Temple's bound for an excited level of H₁₃¹²⁺ as a centred hexagonal prism

Nucleus 1 (charge 1) is at (0,0,0); nuclei 2–7 (charge 1) are at height z = 2, 2 from the z axis, at azimuths 0°, 60°, …, 300°; nuclei 8–13 (charge 1) are at height z = −2, 2 from the z axis, at azimuths 0°, 60°, …, 300°. They are held fixed. An electron in ℝ³, at distances r₁, …, r₁₃ from them, has H = −½Δ − 1/r₁ − … − 1/r₁₃ in atomic units. We enclose the lowest level E that transforms like z under D₆h, about the centroid, from a trial function's mean ⟨H⟩ and variance σ².

Bounds are rounded outwards (lower ones down, upper ones up), and gaps come from the printed numbers. Each basis's ⟨H⟩ and Eckart's numerator are rounded up, and ρ and Eckart's denominator down.

The point group D₆h makes the sites within {2–13} equivalent. The distances, which the sums use unrounded, are
site | to 1 | to 2–13 | others' charge/distance, summed
1 | – | 2.83 (×12) | 4.24
2 | 2.83 | 2 (×2), 3.46 (×2), 4 (×2), 4.47 (×2), 5.29 (×2), 5.66 | 3.43

All trial functions below have E's symmetry. If ρ is at most the next level of that symmetry, then ⟨(H−E)(H−ρ)⟩ ≥ 0, so E ≥ ⟨H⟩ − σ²/(ρ − ⟨H⟩) once ⟨H⟩ < ρ. Birman–Schwinger with N Sturmian shells on each of the 13 sites and a bounded tail certifies these floors under the first three such levels:
N | lowest | second | third | time
2 | −12.6 | −10.2 | −10.2 | 30 ms
4 | −5.95 | −4.90 | −4.49 | 30 ms
6 | −4.63 | −3.72 | −3.46 | 50 ms
8 | −4.42 | −3.41 | −3.17 | 90 ms
12 | −4.39 | −3.35 | −3.14 | 0.4 s
19 | −4.381 | −3.339 | −3.131 | 6.9 s
So take ρ = −3.34.

As a first trial function u, add up
10e^(−0.6rᵢ²) + 5e^(−4rᵢ²) for i = 2–7, and its negative for i = 8–13.
With T = −½Δ and V = T − H, normalized u has ⟨T⟩ = 0.670, ⟨V⟩ = 4.814, ‖Tu‖² = 1.346, 2⟨Tu,Vu⟩ = 8.107 and ⟨V²⟩ = 24.507. So ⟨H⟩ is in [−4.144, −4.143] and σ² = ‖Hu‖² − ⟨H⟩² ≈ 1.346 − 8.107 + 24.507 − 17.171, from unrounded integrals, is at most 0.575, which gives E ≥ −4.144 − 0.575/0.803 ≥ −4.87.

Now give each site Gaussians with exponents 0.012×2.5ʲ, j = 0–32 for s, 0–16 for p, 0–7 for d and 2–5 for f, and keep their combinations of that symmetry; the interval integrals take 136 s. Temple uses the Ritz vector, and Lehmann's bound is Temple's maximized over the basis, which grows in j or in angular momentum, whichever gives the smaller σ². The split is the percentage of σ² within 0.1 of a site, from 0.1 to 1, and beyond 1 (uncertified).
basis | size | ⟨H⟩ | σ² ≤ | split | Temple | Lehmann | its gap/(−E)
s, j≤4 | 5 | −4.127 | 0.675 | 23/43/34 | −4.99 | −4.94 | 19%
sp, j≤4 | 20 | −4.343 | 0.310 | 35/53/12 | −4.66 | −4.48 | 3.1%
sp, j≤7 | 32 | −4.3771 | 0.163 | 83/14/3 | −4.535 | −4.420 | 0.98%
sp, j≤11 | 48 | −4.3779 | 0.0378 | 78/10/12 | −4.415 | −4.404 | 0.60%
sp, j≤16 | 68 | −4.37794 | 0.0122 | 35/29/36 | −4.3897 | −4.3859 | 0.18%
spd, j≤16 | 92 | −4.37906 | 0.00572 | 63/15/22 | −4.3846 | −4.3833 | 0.097%
spd, j≤21 | 97 | −4.37906 | 0.00279 | 25/30/45 | −4.3818 | −4.3802 | 0.026%
spdf, j≤21 | 117 | −4.379301 | 0.000345 | 94/3/3 | −4.37964 | −4.37961 | 0.0071%
spdf, j≤26 | 122 | −4.3793014 | 5.53×10⁻⁵ | 62/18/20 | −4.379355 | −4.379351 | 0.0011%
spdf, j≤32 | 128 | −4.3793014 | 2.46×10⁻⁵ | 13/42/45 | −4.379326 | −4.379322 | 0.00047%
In the last row Temple's bound is 2.46×10⁻⁵/1.04 ≈ 2.4×10⁻⁵ under ⟨H⟩, and beats the Sturmian floor −4.381.

Raising the top exponent from 2.7×10⁶ to 2.7×10⁸ divides σ² by 6.2 and lifts Temple's bound by 0.00029, while the unrounded ⟨H⟩ moves by less than 10⁻⁹. In the row sp, j≤7, Lehmann's vector cuts Temple's error, measured from −4.3793014, 3.8-fold although only 58% of it is the wanted state; 42% is the last row's second Ritz state, at −3.34.

Leaving out some of the 128 functions moves the two unrounded bounds as follows:
left out | ⟨H⟩ rises by | Lehmann falls by
j>11 | 4.0×10⁻⁶ | 0.0039
exponents up to 0.03 | <10⁻⁸ | 2.7×10⁻⁸
p | 0.0026 | 0.011
d | 0.00032 | 0.0012
f | 0.00024 | 0.00039
those on {1} | 0.00043 | 0.00045
those on {2–13} | 0.074 | 0.13

The second level's floor from N = 4, −4.90, is under E itself and can't serve as ρ. With ρ = −3.72 from N = 6, Temple's last gap would be 3.7×10⁻⁵ in place of 2.4×10⁻⁵. Lehmann's method with two levels under ρ = −3.14 gives E ≥ −4.379319. Its floor for the second level of this symmetry, with the second Ritz value, puts that level in [−3.33707, −3.33659], which is [1.04223, 1.04273] above E. By Eckart's inequality, at most (⟨H⟩ − E)/(ρ − E) ≤ 1.8×10⁻⁵/1.03 ≤ 1.8×10⁻⁵ of the last Ritz vector's squared norm lies outside the true state. Altogether −4.379319 ≤ E ≤ −4.3793014.